Freezing one spin at a time: a lower bound for a C₁₁H₁₁ cation with one pentagon in the Hubbard model

The neutral parent is C₁₁H₁₁, with the SMILES [CH2]C1=CC=CC1=CC=CC=C. Its 11 carbons, numbered in that order, have one π orbital each, and the 11 bonds are 1–2–…–11 and 2–6. The Hamiltonian is H = −t Σ hᵢⱼ + U Σ nᵢ↑nᵢ↓, where hᵢⱼ = Σσ (c†ᵢσ cⱼσ + h.c.) hops along a bond. Here t = 1 and U = 2, so energies are in units of t.

We bound E₀, the lowest energy of this finite lattice model with 10 π electrons, from below using only 11×11 matrices.

Bounds are rounded outwards (lower ones down, upper ones up), unless marked “about”. Gaps and percentages come from the printed numbers.

The Hückel levels are −2.256, −1.732, −1.190, −1, −0.618, 0, 0.356, 1, 1.618, 1.732 and 2.090, so 10 free electrons close a shell below a gap of 0.618. Minimizing the one-body part and the interaction separately gives about −13.59. From above, the best determinant found, which breaks spin symmetry with |n↑ − n↓| up to 0.37, gives −9.001 and a Lanczos vector of spin 0 over 213,444 determinants gives E₀ ≤ −9.781, a correlation energy of 0.780.

Every multiplet has a state with five electrons of each spin. Write H = H↑ + H↓, where H↑ has the up spins' one-body terms and half of the interaction. The down electrons don't move in H↑ (a Falicov–Kimball model), so its minimum is found by freezing them on five atoms, raising those by 1, and filling the lowest five levels. H↓ has the same minimum. There are 462 patterns, and all were bounded in interval arithmetic in 0.03 s. These are the lowest eight and the highest two. A bond is cut if just one of its ends holds a frozen electron.

frozen on | equivalent patterns | bonds cut | moving electrons there | energy ≥
{1, 3, 7, 9, 11} | 1 | 8 | 1.20 | −5.2480
{1, 5, 7, 9, 11} | 1 | 8 | 1.21 | −5.2393
{1, 4, 7, 9, 11} | 1 | 8 | 1.23 | −5.2055
{1, 6, 7, 9, 11} | 1 | 7 | 1.25 | −5.1901
{1, 3, 5, 9, 11} | 1 | 8 | 1.25 | −5.1838
{1, 3, 5, 7, 11} | 1 | 8 | 1.27 | −5.1725
{1, 2, 7, 9, 11} | 1 | 7 | 1.28 | −5.1652
{1, 3, 5, 7, 9} | 1 | 9 | 1.33 | −5.1427
{1, 2, 3, 4, 5} | 1 | 2 | 1.98 | −4.6719
{1, 2, 4, 5, 6} | 1 | 3 | 1.91 | −4.6633

With {1, 3, 7, 9, 11} frozen, the filled levels are −2.055, −1.311, −0.860, −0.721 and −0.301, and the next is 0.791. Before rounding, the filled levels add up to the table's first energy, so E₀ ≥ 2×(−5.2480) = −10.4960. That closes 81% of the distance from −13.59 to the upper bound and leaves 92% of the correlation energy.

Nothing yet makes the frozen and the moving electrons share one density, as the two spins do at Sᶻ = 0 in any multiplet. Adding Σ wᵢ(nᵢ↑ − nᵢ↓) to H↑ and subtracting it from H↓ leaves H unchanged, and keeps the halves mirror images. A moving electron now pays wᵢ and a frozen one −wᵢ. The table gives densities per spin and atom for the pattern above, each rounded on its own, and tuned values of w, with w₁ = 0.

atom | frozen | moving | trial state | w
1 | 1 | 0.16 | 0.41 | 0
2 | 0 | 0.64 | 0.48 | 0.14
3 | 1 | 0.32 | 0.45 | 0.05
4 | 0 | 0.65 | 0.48 | 0.1
5 | 0 | 0.53 | 0.44 | 0.06
6 | 0 | 0.61 | 0.48 | 0.12
7 | 1 | 0.26 | 0.42 | 0.05
8 | 0 | 0.69 | 0.47 | 0.08
9 | 1 | 0.26 | 0.43 | 0.03
10 | 0 | 0.68 | 0.48 | 0.1
11 | 1 | 0.20 | 0.45 | 0.02

lowest patterns now | bonds cut | filled levels' sum ≥ | Σw over the pattern | energy ≥
{2, 3, 5, 7, 10} | 9 | −4.6186 | 0.4 | −5.0186
{2, 4, 6, 9, 11} | 9 | −4.6074 | 0.41 | −5.0174
{2, 3, 5, 8, 10} | 9 | −4.5859 | 0.43 | −5.0159
{2, 3, 5, 6, 10} | 6 | −4.5455 | 0.47 | −5.0155
{3, 5, 6, 8, 10} | 9 | −4.6042 | 0.41 | −5.0142
{2, 4, 5, 7, 10} | 9 | −4.5642 | 0.45 | −5.0142

So E₀ ≥ 2×(−5.0186) = −10.0372, and the gap shrinks by 64%, to 33% of the correlation energy. For other U and electron numbers N the same steps give:

U | N | a lowest pattern at w = 0 | bonds cut | E₀ ≥ | with tuned w | E₀ ≤ (determinant)
−4 | 10 | {2, 4, 6, 8, 10} | 10 | −27.141 | −26.819 | −24.858
0.5 | 10 | {1, 3, 7, 9, 11} | 8 | −12.668 | −12.519 | −12.436
4 | 10 | {1, 3, 7, 9, 11} | 8 | −8.584 | −8.020 | −5.869
8 | 10 | {1, 3, 7, 9, 11} | 8 | −6.557 | −6.091 | −3.730
16 | 10 | {1, 3, 8, 9, 11} | 6 | −5.096 | −4.762 | −2.742
2 | 8 | {1, 3, 8, 11} | 6 | −10.660 | −10.311 | −9.360
2 | 12 | {1, 2, 4, 6, 8, 10} | 9 | −8.416 | −8.198 | −7.170